Rydberg blockade on a ring of 35, at detuning Δ = 0

35 atoms are numbered around a ring, and first and second neighbours are blockaded. No such pair may be doubly excited. In units of half the Rabi frequency, H = −Σ σˣᵢ − Δk on the allowed configurations, where k counts excited atoms and Δ = 0. Bound the lowest energy E₀.

Bounds, including those on Hψ/ψ, ⟨k⟩ and the cliques' levels, are rounded outwards (lower ones down, upper ones up). Widths come from the printed bounds.

Keeping the blockade only inside the cliques {1,34,35}, {2,3,4}, {5,6,7}, {8,9,10}, {11,12,13}, {14,15}, {16,17,18}, {19,20,21}, {22,23,24}, {25,26,27}, {28,29,30}, {31,32,33} enlarges the space, which can only lower the energy. Each clique is then a superatom whose drive grows as √size, with lowest level −√3 > −1.733 and −√2 > −1.415, so E₀ ≥ −11×1.733 − 1.415 = −20.478.

Off-diagonal elements are ≤ 0, so E₀ ≥ min Hψ/ψ for any ψ > 0 (Barta). The N(k) configurations with k excitations leave at most F(k) atoms free to be excited. Take ψ = 0.56ᵏ. Then Hψ/ψ (last column) is lowest for an excited set that leaves the most free:
k | N | such a set | its free atoms | F | −k/0.56 − 0.56F ≥
0 | 1 | {} | {1…35} | 35 | −19.6
1 | 35 | {1} | {4…33} | 30 | −18.59
2 | 525 | {1,4} | {7…33} | 27 | −18.7
3 | 4410 | {1,4,7} | {10…33} | 24 | −18.8
4 | 22,750 | {1,4,7,10} | {13…33} | 21 | −18.91
5 | 74,382 | {1,4,7,10,13} | {16…33} | 18 | −19.01
6 | 153,615 | {1,4,7,10,13,16} | {19…33} | 15 | −19.12
7 | 193,800 | {1,4,7,10,13,16,19} | {22…33} | 12 | −19.22
8 | 139,230 | {1,4,7,10,13,16,19,22} | {25…33} | 9 | −19.33
9 | 50,050 | {1,4,7,10,13,16,19,22,25} | {28…33} | 6 | −19.44
10 | 7007 | {1,4,7,10,13,16,19,22,25,28} | {31,32,33} | 3 | −19.54
11 | 210 | {1,4,7,10,13,16,19,22,25,28,31} | {} | 0 | −19.65
So this ψ gives E₀ ≥ −19.65. From above, ψ = 0.5ᵏ weights the rows by N×0.25ᵏ, mostly k = 1 (2.7%), k = 2 (10.1%), k = 3 (21.2%), k = 4 (27.4%), k = 5 (22.4%), k = 6 (11.6%) and k = 7 (3.6%). The unrounded weights give ⟨k⟩ ≥ 4.085, so E₀ ≤ −(2/0.5)⟨k⟩ ≤ −16.34.

Now let ψ be any function of k. Barta gives E₀ ≥ −19.06 if every ratio r(k) = ψ(k+1)/ψ(k) has F(k)r(k) ≤ 19.06 − k/r(k−1). Rounding each down:
  r(0) = 19.06/35 → 0.5445
  r(1) = (19.06 − 1/0.5445)/30 → 0.5741
  r(2) = (19.06 − 2/0.5741)/27 → 0.5768
  r(3) = (19.06 − 3/0.5768)/24 → 0.5774
  r(4) = (19.06 − 4/0.5774)/21 → 0.5777
  r(5) = (19.06 − 5/0.5777)/18 → 0.578
  r(6) = (19.06 − 6/0.578)/15 → 0.5786
  r(7) = (19.06 − 7/0.5786)/12 → 0.5801
  r(8) = (19.06 − 8/0.5801)/9 → 0.5854
  r(9) = (19.06 − 9/0.5854)/6 → 0.6143
  r(10) = (19.06 − 10/0.6143)/3 → 0.9271
and finally 19.06 − 11/0.9271 ≈ 7.2 ≥ 0. This is a tridiagonal eigenproblem with squared off-diagonals (k+1)F(k) = 35, 60, 81, 96, 105, 108, 105, 96, 81, 60, 33. Rayleigh's upper bound replaces F(k) by its mean (k+1)N(k+1)/N(k), giving 35, 60.0, 75.6, 82.5, 81.7, 74.3, 61.8, 46.0, 29.1, 14.0, 3.63.

Barta's and Rayleigh's bounds, each optimized separately, with parameters counted after symmetry and widths relative to the 16.4315 that driving provably gains:
  ψ(k), from the two tridiagonal eigenvalues (11 parameters): [−19.0532, −16.3515], 16%
  × a factor per free atom (12 parameters, 3 s): [−16.7377, −16.4259], 1.9%
  × pair factors at distance 2 in the blockade graph (13 parameters, 2 s): [−16.5936, −16.4273], 1.0%
  eigenvector (all 646,015 configurations, 2 s): [−16.4316, −16.4315]

Elsewhere ψ(k) gives [−7.21, −7.02] at Δ = −4, [−33.01, −27.28] at Δ = 2 and [−221.64, −220.18] at Δ = 20. For large Δ the ends approach −11Δ − 33/Δ and −11Δ − 3.63/Δ.